A particle in a convex heptagon

The vertices are A(0, 0), B(4, 0), C(6, 1), D(6, 4), E(4, 5), F(3, 5) and G(0, 1). Bound the lowest eigenvalue λ of the continuum −∇² with hard walls.

Bounds are rounded outwards (lower ones down, upper ones up), and mean energies are rounded up. Gaps and errors come from the printed bounds.

Each side has a linear function d that vanishes on it, and a point's distance from it is d/|∇d|.

side | function | length | value at (4, 5/2) | length/distance
AB | d₁ = y | 4 | 5/2 | 8/5
BC | d₂ = 2y + 4 − x | √5 | 5 | 1
CD | d₃ = 6 − x | 3 | 2 | 3/2
DE | d₄ = 14 − x − 2y | √5 | 5 | 1
EF | d₅ = 5 − y | 1 | 5/2 | 2/5
FG | d₆ = 4x + 3 − 3y | 5 | 23/2 | 50/23
GA | d₇ = x | 1 | 4 | 1/4

The area is S = 22, the perimeter P = 18.472, and the last column adds up to Q = 7.9239. As 3d₂ + 5d₃ + 2d₆ = 48, the inradius is R ≤ 48/(3√5 + 5 + 10) ≤ 2.212. With j = 2.4048255… the first zero of J₀, the classical inequalities for convex regions give:

name | inequality | bound
Hersch | λ ≥ (π/2R)² | 0.5042
Makai | λ ≥ (πP/4S)² | 0.4348
Faber–Krahn | λ ≥ πj²/S | 0.8258
Pólya–Szegő | λ ≤ j²Q/2S | 1.042
Pólya | λ ≤ (πP/2S)² | 1.740

Next, |∇ψ|² = (1/10)(∂xψ + 3∂yψ)² + (1/10)(3∂xψ − ∂yψ)². The longest chords in these directions are (5/3)×(1, 3) (between F and (4/3, 0)) and (8/5)×(3, −1) (between C and (6/5, 13/5)). On a chord t×v, the squared derivative along v costs at least π²/t², so λ ≥ π²(9/250 + 5/128) ≥ 0.7408.

Barta's bound is the infimum of −∇²φ/φ for a positive φ. With φ = d₁^0.9 d₂^0.1 d₃^0.9 d₄^0.3 d₅^0.5 d₆^0.7 d₇^0.4 that ratio is

0.09/d₁² + 0.45/d₂² + 0.09/d₃² + 1.05/d₄² + 0.25/d₅² + 5.25/d₆² + 0.24/d₇² − 0.36/(d₁d₂) + 1.08/(d₁d₄) + 0.9/(d₁d₅) + 3.78/(d₁d₆) − 0.18/(d₂d₃) + 0.18/(d₂d₄) + 0.2/(d₂d₅) + 1.4/(d₂d₆) + 0.08/(d₂d₇) − 0.54/(d₃d₄) + 5.04/(d₃d₆) + 0.72/(d₃d₇) − 0.6/(d₄d₅) − 0.84/(d₄d₆) + 0.24/(d₄d₇) − 2.1/(d₅d₆) − 2.24/(d₆d₇).

Exact Bernstein coefficients on 18 triangles show it to be at least 0.636. At (3.8, 2.5), where d = (2.5, 5.2, 2.2, 5.2, 2.5, 10.7, 3.8), it is 0.6375. This bound is below Faber–Krahn's.

Crouzeix–Raviart elements prove λ₂ ≥ 1.97, so Temple's bound is mean − variance/(1.97 − mean). The trial states are d₁d₂d₃d₄d₅d₆d₇ times a polynomial. The mean energy and variance below belong to the polynomial that is best for Temple, and Rayleigh's upper bound has its own.

degree | terms | mean | variance | Temple | Rayleigh | gap/Rayleigh | time
0 | 1 | 1.0164 | 0.465 | 0.528 | 1.0164 | 48% | 9 ms
1 | 3 | 1.01629 | 0.4263 | 0.5692 | 0.9865 | 42% | 10 ms
2 | 6 | 0.9899 | 0.3519 | 0.6308 | 0.9517 | 34% | 10 ms
4 | 15 | 1.0146 | 0.2986 | 0.7020 | 0.9375 | 25% | 20 ms
6 | 28 | 0.9950 | 0.24152 | 0.7472 | 0.9336 | 20% | 40 ms
8 | 45 | 0.9863 | 0.2065 | 0.7763 | 0.9322 | 17% | 60 ms

Lehmann–Goerisch with 956 quintic finite-element functions gives 0.9309917 ≤ λ ≤ 0.9309924. Measured from the latter, Temple's error at degree 8 is about 130 times Rayleigh's. At E, with 153.4°, ψ grows as r^1.17, but these polynomials as r².